Bounds on the magnetization curve of the spin-1/2 Heisenberg antiferromagnet on the columnar dimer square lattice, J = (3/4, 1/4, 1)

Spins 1/2 sit on the infinite columnar dimer square lattice. Its 2D cell has two sites (A1, A2), and A2(−1,0) is A2 shifted by (−1,0) cells. Each cell's four bonds form three symmetry classes:
class 1, J₁ = 3/4: A1–A2 (making dimers)
class 2, J₂ = 1/4: A1–A2(−1,0) (making dimers)
class 3, J₃ = 1: A1–A1(0,1), A2–A2(0,1) (making chains)
H = Σ J Sᵢ·Sⱼ − h Σ Sᶻᵢ counts each bond once, with ħ = 1. Bound the ground-state energy per site e at every h ≥ 0, and the field h* at which all spins become polarized.

Decimal bounds and ranges are rounded outwards (lower ends down, upper ends up). Gaps come from the rounded bounds.

Let c₁, c₂, c₃ be the mean of ⟨S·S⟩ over each class, and m that of ⟨Sᶻ⟩. Then e = (3/8)c₁ + (1/8)c₂ + c₃ − hm. A piece with total spin T has Tᶻ ≤ T, so any rising line under its levels, plotted against T, is an operator inequality in Tᶻ. Averaged over the piece's symmetry copies, it holds for these means in any state. S₁, S₂, … are a piece's spins as listed, and a sum of spins shares its letter with its quantum number.

The bond A1–A2 has levels −3/4, 1/4 at T = 0, 1, so c₁ ≥ max[−3/4, 2m − 3/4].
The bond A1–A2(−1,0) likewise gives c₂ ≥ max[−3/4, 2m − 3/4].
The bond A1–A1(0,1) likewise gives c₃ ≥ max[−3/4, 2m − 3/4].
(a) On the three-arm star {A1, A2, A1(0,1), A1(0,−1)}, K = S₂+S₃+S₄ and T = S₁+K give S₁·K = (1/2)T(T+1) − (1/2)K(K+1) − 3/8. Its lowest level for each T is −3/4, −5/4, 3/4 at T = 0, 1, 2, and Tᶻ averages to 4m. So
  c₁ + 2c₃ ≥ max[−5/4, 8m − 13/4].
(b) On the square {A1, A2(−1,1), A1(0,1), A2(−1,0)} (opposite corners first), K = S₁+S₂, L = S₃+S₄ and T = K+L give K·L = (1/2)T(T+1) − (1/2)L(L+1) − (1/2)K(K+1). Its lowest level for each T is −2, −1, 1 at T = 0, 1, 2, and Tᶻ averages to 4m. So
  2c₂ + 2c₃ ≥ max[−2, 4m − 2, 8m − 3].
(c) The square {A1, A2(0,1), A2, A1(0,1)} (opposite corners first) has the levels of (b), and Tᶻ averages to 4m. So
  2c₁ + 2c₃ ≥ max[−2, 4m − 2, 8m − 3].

Minimizing e under these, with c₁ ≤ 1/4, c₂ ≤ 1/4, c₃ ≤ 1/4 and |m| ≤ 1/2, gives a broken line:
h | optimal c₁, c₂, c₃ | optimal m | e ≥
0 to 1/2 | 1/4, −1/4, −3/4 | 0 | −11/16
1/2 to 2 | −1/4, −1/4, −1/2 | 1/8 | −5/8 − (1/8)h
2 to 3 | −1/4, −1/4, −1/4 | 1/4 | −3/8 − (1/4)h
above 3 | 1/4, 1/4, 1/4 | 1/2 | 3/8 − (1/2)h
As e is concave in h, and its slope is at least −1/2, only the corners need proof, each by a positive combination of the inequalities:
  h = 0: e = (1/8)c₃ + (3/8)(c₁ + 2c₃) + (1/8)(c₂ + c₃) ≥ −3/32 − 15/32 − 1/8 = −11/16
  h = 1/2: e = (1/8)(c₃ − 2m) + (3/8)(c₁ + 2c₃) + (1/8)(c₂ + c₃ − 2m) ≥ −3/32 − 15/32 − 1/8 = −11/16
  h = 2: e = (1/2)(c₃ − 2m) + (1/8)(c₂ + c₃ − 2m) + (3/8)(c₁ + c₃ − 2m) ≥ −3/8 − 1/8 − 3/8 = −7/8
  h = 3: e = (3/8)(c₁ − 2m) + (1/8)(c₂ − 2m) + (c₃ − 2m) ≥ −9/32 − 3/32 − 3/4 = −9/8

Trial states give upper bounds. In the cone state the spins have azimuth 0° at A1, 180° at A2, advancing by 0° and 180° per cell along the axes, and one polar angle θ. So e ≤ −(3/8) sin²θ + (3/8) cos²θ − (1/2)h cos θ, which is least at cos θ = (1/3)h, up to 1.
State 1 has all spins up: c₁ = 1/4, c₂ = 1/4, c₃ = 1/4 and m = 1/2, so e ≤ 3/8 − (1/2)h.

The pieces are added one at a time below. Gaps are relative to 0.375, the size of the trial energy at h = 0. The last column is what the inequalities allow once e is at most the trial energy, before that is rounded.
h | e ≥ from bonds | with (a) | with (b) | with (c) | e ≤ | gap | m over its saturated value
0 | −1.125 | −0.750 | −0.688 | −0.688 | −0.375 (cone) | 83% | ≤ 0.50
0.5 | −1.125 | −0.750 | −0.688 | −0.688 | −0.395 (cone) | 78% | ≤ 0.59
1 | −1.125 | −0.792 | −0.771 | −0.750 | −0.458 (cone) | 78% | ≤ 0.67
1.5 | −1.125 | −0.875 | −0.855 | −0.813 | −0.562 (cone) | 67% | ≤ 0.75
2 | −1.125 | −0.959 | −0.938 | −0.875 | −0.708 (cone) | 45% | 0.02 to 0.84
2.5 | −1.125 | −1.042 | −1.021 | −1.000 | −0.895 (cone) | 28% | 0.20 to 0.92

Above h = 3 the lower bound equals the polarized state's energy, so h* ≤ 3. The cone is lower than that state up to h = 3. So h* = 3 exactly.